Is there a complete gap above band 1 of a body-centred tetragonal lattice with space group I4?

An atom in the infinite continuum has H = −∇² + V with

V = −2.5 (cos x cos z + cos y cos z) − 2.5 [cos(2x + y) sin z + cos(x − 2y) sin z].

The coordinates are the phases bᵢ·r of the conventional cell's reciprocal basis, so ∇² = ∂x² + ∂y² + 1.5∂z², with energies in units of ħ²b₁²/2m. Reciprocal vectors G = (h, j, l) have integer entries with h + j + l even, and |G|² = h² + j² + 1.5l². Bound Δ = min E₂(k) − max E₁(k), over the whole Brillouin zone of the primitive cell.

Bounds are rounded outwards (lower ones down, upper ones up), and squared distances are rounded up. Percentages and bounds on Δ come from the printed numbers, unless marked “before rounding” or “by slope”.

Term by term V ≥ −(2.5×2 + 2.5×2) = −10, and subdividing the cell proves V ≥ v = −7.08. Treated as separate oscillators (uncertified), the wells give Δ ≈ 1.8.

well at (in units of π) | per primitive cell | V | curvatures κ | quanta √(2κ) | lowest level
(0, 0, 1/4) | 1 | −7.07 | 10.6, 10.6, 10.6 | 4.60, 4.60, 4.60 | −0.17
(0.81, 0.42, 0.59) | 4 | −5.18 | 5.72, 12.3, 14.0 | 3.38, 4.96, 5.29 | 1.64

Symmetry and time reversal leave 1/8 of the zone, a polyhedron with corners Γ = (0, 0, 0), (1/2, 1/2, 0), (1/2, −1/2, 0), (1/2, 1/2, 1/2), (1/2, −1/2, 1/2), (1, 0, 0), (1, 0, 1/6) and (0, 0, 5/6), where |k|² ≤ 25/24. Plane waves up to a cutoff give upper bounds. On the rest H(k) ≥ d(G) = (|G| − |k|max)² − 7.08. If every d exceeds 0.1, subtracting Σ V|G⟩⟨G|V/(d − 0.1) over them (Schur) gives a lower matrix, whose levels below 0.1 are lower bounds at every k. Where a coarse search puts the edges, the two matrices give:

G² up to | waves | least d | E₁ at (1, 0, 0) | E₂ at (1/2, 1/2, 0)
6.5 | 35 | (√8 − 1.02)² − 7.08 ≈ −3.8 | ≤ −1.29, no lower bound | ≤ −0.30, no lower bound
10.5 | 71 | (√14 − 1.02)² − 7.08 ≈ 0.3 | [−5.40, −1.53] | [−4.22, −0.39]
18.5 | 159 | (√20 − 1.02)² − 7.08 ≈ 4.8 | [−1.658, −1.630] | [−0.476, −0.451]
28 | 273 | (√30.5 − 1.02)² − 7.08 ≈ 13.2 | [−1.6421, −1.6399] | [−0.46001, −0.45919]

With 273 waves, the symmetry points and corners show that Δ ≤ −0.45 + 1.65 = 1.2:

k | levels for V = 0 | E₁ | E₂
Γ | 0, 2 (×4) | [−1.76, −1.75] | [−0.05, −0.03]
(1/2, 1/2, 0) | 1/2 (×2) | [−1.69, −1.68] | [−0.47, −0.45]
(1/2, 0, 1/2) | 5/8 (×2) | [−1.69, −1.68] | [−0.25, −0.23]
(1/2, 1/2, 1/2) | 7/8 (×4) | [−1.69, −1.67] | [−0.22, −0.20]
(1, 0, 0) | 1 (×4) | [−1.65, −1.63] | [−0.22, −0.21]
(1, 0, 1/6) | 25/24 (×5) | [−1.65, −1.64] | [−0.23, −0.22]

In between, use that H(k) − |k|² is affine in k. Cut the domain into six cells and freeze the lowest state of each centre. Its energy is at least E₁ and convex in k, so the corners prove E₁ ≤ −1.32:

corners | top Ritz value there
Γ, (1/2, −1/2, 0), (1/2, −1/2, 1/2), (1, 0, 1/6) | −1.40, −1.58, −1.44, −1.32
Γ, (1/2, −1/2, 0), (1, 0, 0), (1, 0, 1/6) | −1.35, −1.53, −1.45, −1.43
Γ, (1/2, 1/2, 0), (1/2, 1/2, 1/2), (1, 0, 1/6) | −1.40, −1.58, −1.44, −1.32
Γ, (1/2, 1/2, 0), (1, 0, 0), (1, 0, 1/6) | −1.35, −1.53, −1.45, −1.43
Γ, (1/2, 1/2, 1/2), (1/2, −1/2, 1/2), (0, 0, 5/6) | −1.38, −1.36, −1.36, −1.37
Γ, (1/2, 1/2, 1/2), (1/2, −1/2, 1/2), (1, 0, 1/6) | −1.37, −1.36, −1.36, −1.36

For E₂, cut the domain afresh, and in each cell add to the lower matrix a large multiple of the projector on the centre's lowest state. That has rank one, so the least eigenvalue μ is still at most E₂. For any point c, μ − |k − c|² is concave in k, so its least value at the corners bounds the whole cell. With rounded entries this gives E₂ ≥ −0.67:

corners | μ there | c | squared distance to c | least difference
Γ, (1/2, −1/2, 0), (1/2, −1/2, 1/2), (1, 0, 1/6) | −0.14, −0.50, −0.27, −0.42 | (0.64, −0.22, 0.1) | 0.48, 0.12, 0.34, 0.19 | −0.62
Γ, (1/2, −1/2, 0), (1, 0, 0), (1, 0, 1/6) | −0.17, −0.50, −0.35, −0.34 | (0.59, −0.24, 0.06) | 0.42, 0.09, 0.24, 0.25 | −0.59
Γ, (1/2, 1/2, 0), (1/2, 1/2, 1/2), (1, 0, 1/6) | −0.14, −0.50, −0.27, −0.42 | (0.64, 0.22, 0.1) | 0.48, 0.12, 0.34, 0.19 | −0.62
Γ, (1/2, 1/2, 0), (1, 0, 0), (1, 0, 1/6) | −0.17, −0.50, −0.35, −0.34 | (0.59, 0.24, 0.06) | 0.42, 0.09, 0.24, 0.25 | −0.59
Γ, (1/2, 1/2, 1/2), (1/2, −1/2, 1/2), (0, 0, 5/6) | −0.13, −0.41, −0.41, −0.26 | (0.45, 0, 0.47) | 0.54, 0.26, 0.26, 0.41 | −0.67
Γ, (1/2, 1/2, 1/2), (1/2, −1/2, 1/2), (1, 0, 1/6) | −0.14, −0.38, −0.38, −0.39 | (0.55, 0, 0.38) | 0.52, 0.28, 0.28, 0.28 | −0.67

Conversely, E₁ ≥ −1.6421 at (1, 0, 0) and E₂ ≤ −0.45919 at (1/2, 1/2, 0), so Δ ≤ 1.18291. The slack is the distance to that, as a share of its size. Now bisect the worst cell repeatedly, each half keeping its parent's bound if that is better. Here the corner values and distances aren't rounded. For comparison, the last column uses only that √(E + 7.08) has slope at most 1 in k, with at least as many cells.

cells | max E₁ ≤ | min E₂ ≥ | Δ ≥ | slack | time | Δ ≥, by slope
6 + 6 | −1.32 | −0.67 | 0.65 | 45% | 1.0 s | −4.97
8 + 8 | −1.35 | −0.65 | 0.70 | 41% | 1.6 s | −4.65
40 + 40 | −1.50 | −0.51 | 0.99 | 16% | 10 s | −2.53
200 + 200 | −1.615 | −0.461 | 1.154 | 2.4% | 53 s | −0.94
800 + 200 | −1.6394 | −0.4607 | 1.1787 | 0.36% | 80 s | −0.09

So 1.1787 ≤ Δ ≤ 1.18291, and the gap is complete. Before rounding, the cutoff's uncertainty in the two levels behind the upper bound makes up 72% of this interval. Discarding the cells whose bounds rule them out puts the minimum within 0.16 of (1/2, 1/2, 0), up to symmetry. The oscillator estimate is about 1.5 times the gap.

The same proof at other depths gives:

V scaled by | max E₁ | min E₂ | Δ
0.25 | [0.64, 0.65] | [0.42, 0.44] | [−0.23, −0.20]
0.5 | [−0.01, 0.01] | [0.24, 0.26] | [0.23, 0.27]
0.75 | [−0.78, −0.76] | [−0.06, −0.05] | [0.70, 0.73]
1 | [−1.6421, −1.6394] | [−0.4607, −0.45919] | [1.1787, 1.18291]

The gap opens between 0.25 and 0.5 times this depth.